A copper complex with 14 nuclei, in a field

An electron spin 1/2 has H = 200 Sᶻ + Σ A S·I (model values, MHz) with 4 × ¹⁴N (I = 1, A = 12), 8 × ³¹P (I = 1/2, A = 10), 1 × ³¹P (I = 1/2, A = 8) and 1 × ⁶³Cu (I = 3/2, A = −50). Bound the lowest energy E at M = Sᶻ + Σ Iᶻ = −13/2, −1/2 and 15/2.

Bounds are rounded outwards (lower ones down, upper ones up), and the pieces' minima and the coefficients in Hψ/ψ are rounded down. Gains and percentages come from the printed bounds.

A star of bonds has no sign problem, so by Perron–Frobenius each group's total spin K is maximal in the lowest state, K = (4, 4, 1/2, 3/2). Give each a piece A S·K + βSᶻ − μm, with m = Sᶻ + Kᶻ. These sum to H − μM if Σβ = 200 + 3μ, and then E ≥ μM + the sum of their minima. Their lower Breit–Rabi levels are −A/4 − μm − ½√(A²(K+½)² + 2Aβm + β²), or AK/2 ± β/2 − μm in the stretched states m = ±(K+½). With μ = 0, β = (92, 77, 31, 0) gives E ≥ −72.116 − 60.259 − 18.008 − 37.500 = −187.883 at every M.

Barta's bound is E ≥ min Hψ/ψ for any ψ > 0, with the off-diagonal elements made negative. View a group as 2K qubits with n up, and take ψ = Π zⁿ. To the diagonal energy, flip-flops add −Σ|A|z(2K − n)/2 with the electron up, and −Σ|A|n/(2z) with it down.

M = −13/2. The basis state Sᶻ = −1/2, Kᶻ = (0, −4, −1/2, −3/2) gives E ≤ −(200 − 10×4 − 8×1/2 + 50×3/2)/2 = −115.5. With μ = −6.7 the minima are:
  A = 12, β = 111.9, at m = −3/2: −3 − 10.05 − ½√(54² − 4028.4 + 111.9²) ≥ −66.457
  A = 10, β = 87.4, at m = −7/2: −2.5 − 23.45 − ½√(45² − 6118 + 87.4²) ≥ −55.724
  A = 8, β = 3.2, at m = 0: −2 − ½√(8² + 3.2²) ≥ −6.309
  A = −50, β = −22.6, at m = −1: 12.5 − 6.7 − ½√(100² − 2260 + 22.6²) ≥ −39.617
So E ≥ −66.457 − 55.724 − 6.309 − 39.617 + 43.55 = −124.557. With z = (1.9, 1.2, 0.78, 1), Hψ/ψ is at least:
  electron up, Σn = 3: −125.82 + 17.4n₁ + 11n₂ + 7.12n₃, least at (0, 0, 0, 3): −125.82
  electron down, Σn = 4: −91.5 − 9.158n₁ − 9.167n₂ − 9.129n₃, least at (0, 4, 0, 0): −128.168
So E ≥ −128.168 by Barta. Diagonalizing 40 states certifies [−123.3230, −123.3229], with ⟨Kᶻ⟩ ≈ (−1.44, −2.77, −0.44, −1.41).

M = −1/2. The basis state Sᶻ = −1/2, Kᶻ = (4, −2, −1/2, −3/2) gives E ≤ −(200 + 12×4 − 10×2 − 8×1/2 + 50×3/2)/2 = −149.5. With μ = −4.9 the minima are:
  A = 12, β = 96.3, at m = 1/2: −3 + 2.45 − ½√(54² + 1155.6 + 96.3²) ≥ −58.311
  A = 10, β = 91, at m = −1/2: −2.5 − 2.45 − ½√(45² − 910 + 91²) ≥ −53.417
  A = 8, β = 15, at m = 0: −2 − ½√(8² + 15²) ≥ −10.500
  A = −50, β = −17, at m = −2 (stretched): −37.5 + 8.5 − 9.8 ≥ −38.800
So E ≥ −58.311 − 53.417 − 10.500 − 38.800 + 2.45 = −158.578. With z = (3.5, 2.9, 1.5, 1), Hψ/ψ is at least:
  electron up, Σn = 9: −273.5 + 27n₁ + 19.5n₂ + 10n₃, least at (0, 5, 1, 3): −166
  electron down, Σn = 10: −91.5 − 7.715n₁ − 6.725n₂ − 6.667n₃, least at (8, 2, 0, 0): −166.67
So E ≥ −166.67 by Barta. Diagonalizing 126 states certifies [−156.3447, −156.3446], with ⟨Kᶻ⟩ ≈ (1.70, −0.03, −0.29, −1.42).

M = 15/2. The basis state Sᶻ = −1/2, Kᶻ = (4, 4, 1/2, −1/2) gives E ≤ −(200 + 12×4 + 10×4 + 8×1/2 + 50×1/2)/2 = −158.5. With μ = 19.6 the minima are:
  A = 12, β = 38, at m = 7/2: −3 − 68.6 − ½√(54² + 3192 + 38²) ≥ −115.052
  A = 10, β = 32, at m = 7/2: −2.5 − 68.6 − ½√(45² + 2240 + 32²) ≥ −107.463
  A = 8, β = 18.8, at m = 0: −2 − ½√(8² + 18.8²) ≥ −12.216
  A = −50, β = 170, at m = −1: 12.5 + 19.6 − ½√(100² + 17000 + 170²) ≥ −86.116
So E ≥ −115.052 − 107.463 − 12.216 − 86.116 + 147 = −173.847. With z = (14.45, 17.54, 22.17, 4.708), Hψ/ψ is at least:
  electron up, Σn = 17: −1745.48 + 92.7n₁ + 92.7n₂ + 92.68n₃ + 92.7n₄, least at (8, 8, 1, 0): −169.6
  electron down, Σn = 18: −91.5 − 6.416n₁ − 5.286n₂ − 4.181n₃ + 19.689n₄, least at (8, 8, 1, 1): −169.608
So E ≥ −169.608 by Barta. Diagonalizing 25 states certifies [−165.9152, −165.9151], with ⟨Kᶻ⟩ ≈ (3.99, 3.99, 0.50, −0.50).

Each bound's distance from the upper end of E's enclosure, relative to that end's gain below the basis state. The last two bounds optimize a log ψ that is quadratic in the n's:
M | gain | pieces | Barta | quadratic, lower | quadratic, upper
−13/2 | 7.8229 | 16% | 62% | −123.337 (0.18%) | −123.3229 (<0.01%)
−1/2 | 6.8446 | 33% | 151% | −156.50 (2.3%) | −156.3436 (0.015%)
15/2 | 7.4151 | 107% | 50% | −166.36 (6.0%) | −165.9126 (0.034%)